Sum-rule bounds on the π polarizability of triplet tetramethyleneethane

Tetramethyleneethane, C₆H₈, is the planar all-trans zigzag CH₂–C(CH₂)–C(CH₂)–CH₂, numbered 1 to 4 in that order, with C5 on C2 and C6 on C3. Its chain bonds lie in the yz plane at ±30° to +y, with the even atoms towards +z, and all its angles are 120°. Its bonds, and their symmetric copies, are C1–C2 = 1.40, C2–C3 = 1.53, C2–C5 = 1.40 and C–H = 1.09 Å. Ĥ is the Coulomb Hamiltonian of 6 π electrons (38 more are frozen) in 6 orbitals: π₁² π₂² π₃¹ π₄¹ of Hartree–Fock (ROHF) in cc-pVDZ, and the 2 virtual π combinations closest to the STO-3G space. Its rounded integrals define a finite-basis problem, not the continuum one. Energies are in Eh, with totals counted from E(ROHF) = −231.740 Eh. The spin-averaged Fock levels are π₁ −0.466 (30% each on C2 and C3), π₂ −0.359 (19% each on C2 and C3), π₃ −0.117, π₄ −0.091, π₅ 0.266 (20% each on C2 and C3) and π₆ 0.419 (31% each on C2 and C3). Percentages are uncertified weights of orbitals on atoms and, below, of vectors in excitations i → a of the ROHF determinant (only the largest are listed).

ψ is the lowest of 99 ³Bu states (in C₂h). An excited state n, at ω above it, has strength s = |⟨n|Z|ψ⟩|², where Z sums the electrons' coordinates. Bound α_zz = 2Σs/ω, and likewise α_yy, in atomic units, from the sums m_k = Σsωᵏ, which are expectation values in ψ, and a sharp floor under ω. Bounds are rounded outwards. Widths are taken from the printed bounds; other table entries, intermediate steps and diagnostics use unrounded values.

Z takes ψ into 90 excited ³Ag states, as 27% π₂ → π₄, 19% π₃ → π₅ and 19% π₁ → π₃. The lowest (46% π₂ → π₄) has ω ≥ Δ = 0.136. Both ψ and Δ come from an untimed diagonalization, and are then verified. The sums are m₀ = 4.41224, m₁ = 1.66890, m₂ = 0.665274 and m₃ = 0.279682. Putting every ω at Δ gives Unsöld's α_zz ≤ 2m₀/Δ = 8.8245/0.136 ≈ 64.9. The mean is a₁ = m₁/m₀ = 0.37824, so by convexity α_zz ≥ 8.8245/0.37824 ≈ 23.3. With the variance b₁² = m₂/m₀ − a₁² ≈ 0.00771, the worst case is a 2×2 matrix with elements a₁, b₁ and a* that has one level at Δ. That needs a* = 0.136 + 0.00771/(0.37824 − 0.136) ≈ 0.1678, so α_zz ≤ 8.8245/(0.37824 − 0.00771/0.1678) ≈ 26.6. From m₃ the true element is a₂ ≈ 0.4461, and 8.8245/(0.37824 − 0.00771/0.4461) ≈ 24.4 is a lower bound again. In general the sums through m_2k fix k Lanczos steps, and α_zz = 2m₀/(a₁ − b₁²/(a₂ − b₂²/…)). As the derivatives of 1/ω alternate in sign, this is too low when cut off after a_k (Gauss), and too high when closed by the a* that puts a pole at Δ (Radau):
k | a_k | b_k | a* | α_zz ≥ | ≤ | width/middle
1 | 0.3782 | 0.08781 | 0.1678 | 23.3 | 26.6 | 13%
2 | 0.4461 | 0.3204 | 0.5049 | 24.4 | 25.5 | 4.4%
3 | 0.6988 | 0.3009 | 0.6028 | 25.03 | 25.33 | 1.2%
4 | 0.9062 | 0.4729 | 0.8731 | 25.200 | 25.294 | 0.37%
5 | 0.9895 | 0.2942 | 0.8801 | 25.277 | 25.291 | 0.055%
6 | 1.164 | 0.3724 | 0.6251 | 25.2866 | 25.2893 | 0.011%

The 6 steps take 0.3 ms. At k = 2, Gauss puts the rounded strengths 3.001 at 0.318 and 1.411 at 0.506, and Radau 0.307 at 0.136, 4.019 at 0.388 and 0.086 at 0.806. The uncertified spectrum's main lines are 0.250 at 0.137 (46% π₂ → π₄), 2.23 at 0.349 (51% π₃ → π₅) and 1.15 at 0.421 (26% π₁ → π₃). Radau's pole at Δ gives 18% of its bound, and the real level 14% of α_zz. The upper side has 18% of the unrounded slack. The oscillator strengths sum to 2m₁ = 3.34, against 6 active electrons.

Y takes ψ into 90 excited ³Ag states, as 47% π₂ → π₅, 14% π₂ → π₄ and 10% π₃ → π₅. The lowest (46% π₂ → π₄) has ω ≥ Δ = 0.136. Here m₀ = 2.751, so α_yy ≤ 5.501/0.136 ≈ 40.5, and then:
k | a_k | b_k | a* | α_yy ≥ | ≤ | width/middle
1 | 0.4107 | 0.07911 | 0.1588 | 13.3 | 14.9 | 11%
2 | 0.4684 | 0.3345 | 0.4974 | 13.84 | 14.29 | 3.2%
3 | 0.7839 | 0.3817 | 0.6447 | 14.05 | 14.21 | 1.1%
4 | 1.014 | 0.4760 | 0.7503 | 14.127 | 14.180 | 0.37%
5 | 0.8757 | 0.3001 | 0.8538 | 14.1678 | 14.1771 | 0.066%

By each table's last row, the difference α_zz − α_yy lies in [11.1095, 11.1215], and its sign is settled at k = 1. At a frequency ν < 0.136, 2/ω becomes 1/(ω − ν) + 1/(ω + ν). At k = 6, the ν² coefficient of α_zz lies in [347.6, 349.2], and α_zz(ν) in:
ν | k = 1 | k = 2 | k = 6
0.041 | [23.6, 27.6] | [24.8, 26.2] | [25.9063, 25.9124]
0.082 | [24.4, 31.7] | [25.9, 29.1] | [28.402, 28.443]
0.12 | [25.9, 54.9] | [27.9, 43.6] | [39.49, 40.48]

Changing C2–C3 from 1.53 Å, with new orbitals:
C2–C3 | Δ | m₀ | a₁ | b₁ | α_zz at k = 1 | at k = 6
1.30 Å | 0.121 | 4.462 | 0.3752 | 0.0965 | [23.7, 28.3] | [25.9902, 25.9968]
1.70 Å | 0.141 | 4.364 | 0.3799 | 0.0854 | [22.9, 25.9] | [24.8473, 24.8490]
1.80 Å | 0.142 | 4.341 | 0.3805 | 0.0848 | [22.8, 25.7] | [24.6591, 24.6607]

So α_zz falls at each step from 1.30 Å to 1.80 Å.